The scattering length of the potential 1/(1 + r)⁶ in the s wave, bounded by its Born series

In the continuum in three dimensions, H = −∇² + g v(r) (ħ = 1, mass ½), with v(r) = 1/(1 + r)⁶. At zero energy and ℓ = 0 the radial function R approaches 1 − a/r. How tightly do N Born terms confine a at g = −28 and g = 400, and what changes with v multiplied by 1/(1 + r)²?

Bounds are rounded outwards (lower ones down, upper ones up), as is the limit on the eigenvalues x, but coefficients in formulas go to the nearest. Percentages, except shares of μ, come from the printed numbers.

Expand r R = Σ(−g)ⁿfₙ from the free solution f₀ = y − 1, where y = 1 + r. Later orders are bounded and solve −fₙ₊₁″ = v fₙ with fₙ₊₁(0) = 0. Then a = m₀g − m₁g² + m₂g³ − …, with mₙ = fₙ₊₁(∞).

v f₀ = 1/y⁵ − 1/y⁶
f₁ = 1/30 − 1/(12y³) + 1/(20y⁴)
m₀ = 1/30 ≈ 0.03333333
v f₁ = 1/(30y⁶) − 1/(12y⁹) + 1/(20y¹⁰)
f₂ = 11/12600 − 1/(600y⁴) + 1/(672y⁷) − 1/(1440y⁸)
m₁ = 11/12600 ≈ 0.0008730159
v f₂ = 11/(12600y⁶) − 1/(600y¹⁰) + 1/(672y¹³) − 1/(1440y¹⁴)
f₃ = 211/7722000 − 11/(252000y⁴) + 1/(43200y⁸) − 1/(88704y¹¹) + 1/(224640y¹²)
m₂ = 211/7722000 ≈ 0.00002732453
v f₃ = 211/(7722000y⁶) − 11/(252000y¹⁰) + 1/(43200y¹⁴) − 1/(88704y¹⁷) + 1/(224640y¹⁸)
f₄ = 419/477360000 − 211/(154440000y⁴) + 11/(18144000y⁸) − 1/(6739200y¹²) + 1/(21288960y¹⁵) − 1/(61102080y¹⁶)
m₃ = 419/477360000 ≈ 8.777443×10⁻⁷
m₄ = 1999/70543200000, m₅ ≈ 9.158067×10⁻¹⁰, m₆ ≈ 2.960391×10⁻¹¹

These are moments of a positive measure μ on the eigenvalues x of the Birman–Schwinger kernel K = √v (−∇²)⁻¹ √v, and a = ∫ g dμ/(1 + gx). Here Tr K = 1/20 = 0.05 and Tr K² = 1/900 ≈ 0.0011111, which exceeds each x², so 0 < x < 1/29. For g > −29, Jensen's inequality for dμ shows that (g/30)/(1 + 11g/420) is below a for repulsion and above it for attraction. For x dμ it gives a ≤ g/30 − (11g²/12600)/(1 + 1477g/47190). For (1 − 29x)dμ, whose mean is (m₁ − 29m₂)/(m₀ − 29m₁) = 4357/433290, it gives a ≥ 0.0113157g/(1 + 4357g/433290) + 0.0220177g/(1 + g/29). With m₀m₂ − m₁² = 1/6726720, m₀m₃ − m₁m₂ = 1/185068800 and m₁m₃ − m₂² ≈ 1.9655×10⁻¹¹, the two-point Gauss rule sharpens the first formula to (g/30 + 979g²/2891700)/(1 + 1001g/27540 + 0.000132213g²). Decimals are shown rounded, while these formulas, the Born sums and the bounds use unrounded ones. The tables use such rules for N moments, fixing nodes at the ends of the range as needed (Radau, Lobatto), and gaps are relative to a as found by direct integration.

At g = −28 the sector has no bound state, since 28 < 29:
N | Born sum | lower | upper | gap
1 | −0.9333 | −27.1 | −0.93 | 331%
2 | −1.618 | −20.8 | −3.50 | 219%
3 | −2.218 | −18.4 | −6.46 | 151%
4 | −2.757 | −15.74 | −7.77 | 101%
5 | −3.245 | −10.19 | −7.8901 | 29%
6 | −3.686 | −8.10 | −7.89807 | 2.6%
7 | −4.086 | −7.9057 | −7.8983477 | 0.093%
Direct integration (uncertified) gives −7.8983570, so the four-term sum misses by 65% and the Gauss rule by 1.6%.

At g = 400 the series diverges, its radius being below m₀/m₁ ≈ 38.18:
N | Born sum | lower | upper | gap
1 | 13.33 | 0.90 | 13.4 | 618%
2 | −126.3 | 1.16 | 3.90 | 135%
3 | 1622 | 1.49 | 3.01 | 75%
4 | −20850 | 1.83 | 2.73 | 44%
5 | 269300 | 1.86 | 2.111 | 12%
6 | −3482000 | 2.005 | 2.099 | 4.6%
7 | 4.502×10⁷ | 2.007 | 2.0281 | 1.0%
Direct integration (uncertified) gives 2.0231, so the upper bound has 79% of the slack at N = 4.

With v multiplied by 1/(1 + r)²:
v f₀ = 1/y⁷ − 1/y⁸
f₁ = 1/105 − 1/(30y⁵) + 1/(42y⁶)
m₀ = 1/105 ≈ 0.009523810
v f₁ = 1/(105y⁸) − 1/(30y¹³) + 1/(42y¹⁴)
f₂ = 8/63063 − 1/(4410y⁶) + 1/(3960y¹¹) − 1/(6552y¹²)
m₁ = 8/63063 ≈ 0.0001268573
v f₂ = 8/(63063y⁸) − 1/(4410y¹⁴) + 1/(3960y¹⁹) − 1/(6552y²⁰)
f₃ = 227/116660817 − 4/(1324323y⁶) + 1/(687960y¹²) − 1/(1211760y¹⁷) + 1/(2240784y¹⁸)
m₂ = 227/116660817 ≈ 1.945812×10⁻⁶
m₃ ≈ 3.046623×10⁻⁸
Now Tr K = 1/42 ≈ 0.023810 and Tr K² = 1/3822 ≈ 0.00026164, so 0 < x < 1/61. For g > −61, 0.00247600g/(1 + 0.00457165g) + 0.00704781g/(1 + g/61) ≤ a ≤ g/105 − (8g²/63063)/(1 + 2497g/162792). At g = −28 that is −0.4443 ≤ a ≤ −0.4409, around the integrated −0.442292, a gap of 0.77% instead of 151%. The Gauss rule (g/105 + 0.0000422918g²)/(1 + 29381g/1654275 + 0.0000322619g²) gives a ≤ −0.442257. Numerically, the largest x is 1/63.56 instead of 1/30.93, and its share of μ 82% instead of 78%.